Bound states of a waveguide link with two leads

· A · · ·
· B · C ·
D E · F G
H I J K ·
L M · N →
↓ · · · ·

The lettered columns are 5, 5, 4, 4 and 4 wide, and the rows, from the top, 3, 5, 3, 4 and 5 high. Each arrow continues its row or column to infinity. With hard walls, bound the eigenvalues λₙ of −∇² below the continuum.

Bounds are rounded outwards (lower ones down, upper ones up). Gaps and binding energies come from the printed numbers.

The leads are 5 wide, so the continuum's edge is π²/25 = 0.3947842. Hersch's method gives each shared border its own number p, and adds p∫ψ² over that border to the energy on one side and −p∫ψ² on the other, which changes nothing in total. Each piece then separates into intervals with these Robin coefficients at their ends (∞ at walls), and λ₁ is at least the lowest piece's level. The table gives each interval's two coefficients and its ground state, with rounded constants and coordinates measured within the piece, and adds up the exact levels, each rounded down.

piece | x ends: ground state | y ends: ground state | level ≥
A | (∞, ∞): sin(πx/5) | (−0.55, ∞): sinh(0.497(3−y)) | 0.394 − 0.247 = 0.147
B | (∞, ∞): sin(πx/5) | (−0.5, 0.55): sinh(0.500(5−y) + 1.5) | 0.394 − 0.250 = 0.144
C | (∞, ∞): sin(πx/4) | (−0.69, ∞): sinh(0.689(5−y)) | 0.616 − 0.475 = 0.141
D | (∞, −0.16): sin(0.152x) | (−0.2, ∞): sin(0.351(3−y)) | 0.023 + 0.123 = 0.146
E | (0.16, ∞): sin(0.392(5−x)) | (−0.22, 0.5): sinh(0.114(3−y) + 0.23) | 0.153 − 0.014 = 0.139
F | (∞, 0.97): sin(0.640x) | (−0.52, 0.69): sinh(0.513(3−y) + 0.96) | 0.409 − 0.264 = 0.145
G | (−0.97, ∞): sinh(0.969(4−x)) | (∞, ∞): sin(πy/3) | −0.940 + 1.096 = 0.156
H | (∞, −0.03): sin(0.294x) | (0.05, 0.2): cos(0.231y − 0.21) | 0.086 + 0.053 = 0.139
I | (0.03, 0.68): sin(0.263(5−x) + 0.37) | (0.11, 0.22): cos(0.269y − 0.39) | 0.069 + 0.072 = 0.141
J | (−0.68, 0.3): cosh(0.682(4−x) + 0.47) | (∞, ∞): sin(πy/4) | −0.466 + 0.616 = 0.150
K | (−0.3, ∞): sinh(0.198(4−x)) | (0.44, 0.52): cos(0.423y − 0.80) | −0.040 + 0.179 = 0.139
L | (∞, 0.02): sin(0.326x) | (0.5, −0.05): sin(0.190y + 0.36) | 0.106 + 0.036 = 0.142
M | (−0.02, ∞): sin(0.301(5−x)) | (∞, −0.11): sin(0.222y) | 0.090 + 0.049 = 0.139
N | (∞, 0.5): sin(0.572x) | (∞, −0.44): sinh(0.428y) | 0.327 − 0.184 = 0.143

The leads at L and N, with p = −0.5, have π²/25 − 0.5² ≥ 0.144. So λ₁ ≥ 0.139.

Cutting off a lead 1.5 widths down with a Robin wall of coefficient κ leaves a tail that costs at least its threshold minus κ². So λₙ is at least the smaller of that and the cut region's n-th level, which finite elements bound by Lehmann–Goerisch. The same functions, with tails that decay at the rate κ, give upper bounds. Binding is the edge minus the upper bound.

n | κ | lower | upper | binding/edge | gap/binding
1 | 0.4955 | 0.149199 | 0.149201 | 62.2% | 0.00081%
2 | 0.2896 | 0.310861 | 0.310867 | 21.3% | 0.0071%

Neumann cuts 0.5 widths down the leads leave level 3 at or above 0.3976, so exactly two levels lie below the edge. The maps give the trial probabilities in percent (uncertified), with the sign of ψ, or ± where both signs matter.

n = 1, with under 1% in the leads:
 · <1  ·  ·  ·
 ·  1  · <1  ·
 4  7  · <1 <1
24 31  1 <1  ·
16 16  · <1  ·

n = 2, with 6% in the leads:
  ·  <1   ·   ·   ·
  ·  −5   ·  <1   ·
 −5 −19   ·  <1  <1
 ±5 −13  −1  <1   ·
+34 +12   ·  <1   ·